Order of two Bloch levels at Γ in a hexagonal lattice with space group P6₃/mmc

A particle in the infinite continuum has H = −∇² + V, with

V = −0.2 C₁ + 0.1 C₂
C₁ = cos 2z
C₂ = [sin x − sin y − sin(x − y)] sin z

The coordinates are the phases bᵢ·r of the cell's reciprocal basis, so ∇² = ∂x² + ∂x∂y + ∂y² + 0.25∂z², with energies in units of ħ²b₁²/2m. Reciprocal vectors G = (h, j, l) have integer entries, and |G|² = h² + hj + j² + 0.25l².

At Bloch vector k = (0, 0, 0), sector A is even under (x, y, z) → (−x + y, y, z), and odd under (−x, −x + y, z + π) and (x, y, −z + π). Sector B is even under (−y, −x, z) and (x, y, −z + π), and odd under (−x, −x + y, z + π). Bound their lowest levels, E_A and E_B, and Δ = E_B − E_A.

Bounds are rounded outwards (lower ones down, upper ones up). Percentages, and bounds on Δ for this V, come from the printed numbers.

Term by term V ≥ −(0.2×1 + 0.1×3) = −0.5, and subdividing the cell proves V ≥ v = −0.243.

Sector A has symmetrized waves of kinetic energy 0.25, 1.25, 2, …, of which five are needed.

function | kinetic energy t | mean square
f₁ = cos z | 0.25 | 1/2
f₂ = [sin x − sin y − sin(x − y)] sin 2z | 2 | 3/4
f₃ = cos 3z | 2.25 | 1/2
f₄ = [sin x − sin y − sin(x − y)] sin 4z | 5 | 3/4
f₅ = cos 5z | 6.25 | 1/2

C₁f₁ = (1/2) f₁ + (1/2) f₃
C₂f₁ = (1/2) f₂
Vf₁ = −0.1 f₁ + 0.05 f₂ − 0.1 f₃
C₁f₃ = (1/2) f₁ + (1/2) f₅
C₂f₃ = −(1/2) f₂ + (1/2) f₄
Vf₃ = −0.1 f₁ − 0.05 f₂ + 0.05 f₄ − 0.1 f₅

So f₁ has energy θ = 0.25 − 0.1 = 0.15, and squared couplings (after normalization) w₂ = 0.05²×(3/2) = 0.00375 and w₃ = 0.1² = 0.01. Orthogonal to f₁ and f₃, H ≥ t + v ≥ 1.25 − 0.243 = 1.007. So E = 0.1431 is a lower bound if the Schur complement of H − E on f₁ and f₃ is nonnegative. Each other function lowers that by at most the product of its couplings over t + v − E, which leaves 1/2 × [[a, b], [b, c]], with
a = 0.0069 − 0.00375/1.6139 ≥ 0.00457
c = 2.1069 − 0.00375/1.6139 − 0.00375/4.6139 − 0.01/5.8639 ≥ 2.10205
|b| = |−0.1 + 0.00375/1.6139| ≤ 0.09768
As a > 0 and ac ≥ b², E_A ≥ 0.1431. From above, f₁ + u f₃ has energy (0.15 − 0.2 u + 2.25 u²)/(1 + u²), and u = 0.048 gives E_A ≤ 0.1453.

Sector B starts at t = 0.25, 1, 1.25, …, of which seven are needed.

function | t | mean square
g₁ = sin z | 0.25 | 1/2
g₂ = sin x − sin y − sin(x − y) | 1 | 3/2
g₃ = [cos x + cos y + cos(x − y)] sin z | 1.25 | 3/4
g₄ = [sin x − sin y − sin(x − y)] cos 2z | 2 | 3/4
g₅ = sin 3z | 2.25 | 1/2
g₆ = [cos(2x − y) + cos(x − 2y) + cos(x + y)] sin z | 3.25 | 3/4
g₇ = [cos 2x + cos 2y + cos(2x − 2y)] sin z | 4.25 | 3/4

C₁g₁ = −(1/2) g₁ + (1/2) g₅
C₂g₁ = (1/2) g₂ − (1/2) g₄
Vg₁ = 0.1 g₁ + 0.05 g₂ − 0.05 g₄ − 0.1 g₅
C₁g₂ = g₄
C₂g₂ = (3/2) g₁ − g₃ + g₆ − (1/2) g₇
Vg₂ = 0.15 g₁ − 0.1 g₃ − 0.2 g₄ + 0.1 g₆ − 0.05 g₇

Here θ = 0.25 + 0.1 = 0.35, and w₂ = 0.05²×3 = 0.0075, w₄ = 0.05²×(3/2) = 0.00375 and w₅ = 0.1² = 0.01. Keeping g₁ and g₂, with E = 0.3313 below 1.25 − 0.243:
a = 0.0187 − 0.00375/1.4257 − 0.01/1.6757 ≥ 0.0101
c = 2.0061 − 0.015/0.6757 − 0.06/1.4257 − 0.015/2.6757 − 0.00375/3.6757 ≥ 1.93518
|b| = |0.15 − 0.015/1.4257| ≤ 0.13948
As a > 0 and ac ≥ b², E_B ≥ 0.3313. From above, g₁ + u g₂ has energy (0.35 + 0.3 u + 3 u²)/(1 + 3 u²), and u = −0.076 gives E_B ≤ 0.3387.

So far 0.186 ≤ Δ ≤ 0.1956, which already puts A lower. Now let P project on a sector's n functions of least kinetic energy, listed above or not. Ritz's upper bound ignores the rest. Schur's lower bound keeps the couplings to them, but lowers V to −0.243 among them. Aronszajn's lowers W = V + 0.243 ≥ 0 to WP(PWP)⁻¹PW, and also bounds the second level, which Temple's inequality needs.

sector | n | Ritz (upper) | Schur | Aronszajn | Temple | (upper − best lower)/splitting | time
A | 1 | 0.1500 | 0.1423 | 0.1427 | 0.1339 | 3.9% | 5 ms
A | 3 | 0.1480 | 0.1428 | 0.1430 | 0.1383 | 2.6% | 5 ms
A | 7 | 0.143415 | 0.143402 | 0.143402 | 0.143354 | 0.0069% | 4 ms
A | 16 | 0.14340322 | 0.14340320 | 0.14340320 | 0.14340316 | 1.1×10⁻⁵% | 5 ms
B | 1 | 0.350 | 0.324 | 0.325 | 0.302 | 13% | 4 ms
B | 3 | 0.3386 | 0.3313 | 0.3315 | 0.3200 | 3.8% | 5 ms
B | 7 | 0.332453 | 0.332434 | 0.332434 | 0.332323 | 0.010% | 6 ms
B | 17 | 0.33243547 | 0.33243545 | 0.33243545 | 0.33243534 | 1.1×10⁻⁵% | 5 ms

Hence 0.18903223 ≤ Δ ≤ 0.18903227, and A is lower. Among all the levels at this k (uncertified), E_A is band 2 and E_B is band 3.

First-order perturbation theory gives Δ = 0.2. Second order gives 0.15 − 0.00375/1.75 − 0.01/2 ≈ 0.14286 for A, which is provably too low, by about 0.29% of |Δ|. For B it gives 0.35 − 0.0075/0.75 − 0.00375/1.75 − 0.01/2 ≈ 0.33286, which is provably too high, by about 0.22% of |Δ|.

With λV in place of V, the two unrounded second-order sums predict Δ ≈ 0.2 λ − 0.01 λ².

λ | predicted | certified Δ
−1 | −0.210 | [−0.210, −0.209]
0.25 | 0.0494 | [0.0493, 0.0494]
0.5 | 0.0975 | [0.0973, 0.0974]
1 | 0.190 | [0.189, 0.190]
2 | 0.360 | [0.351, 0.352]
4 | 0.640 | [0.575, 0.576]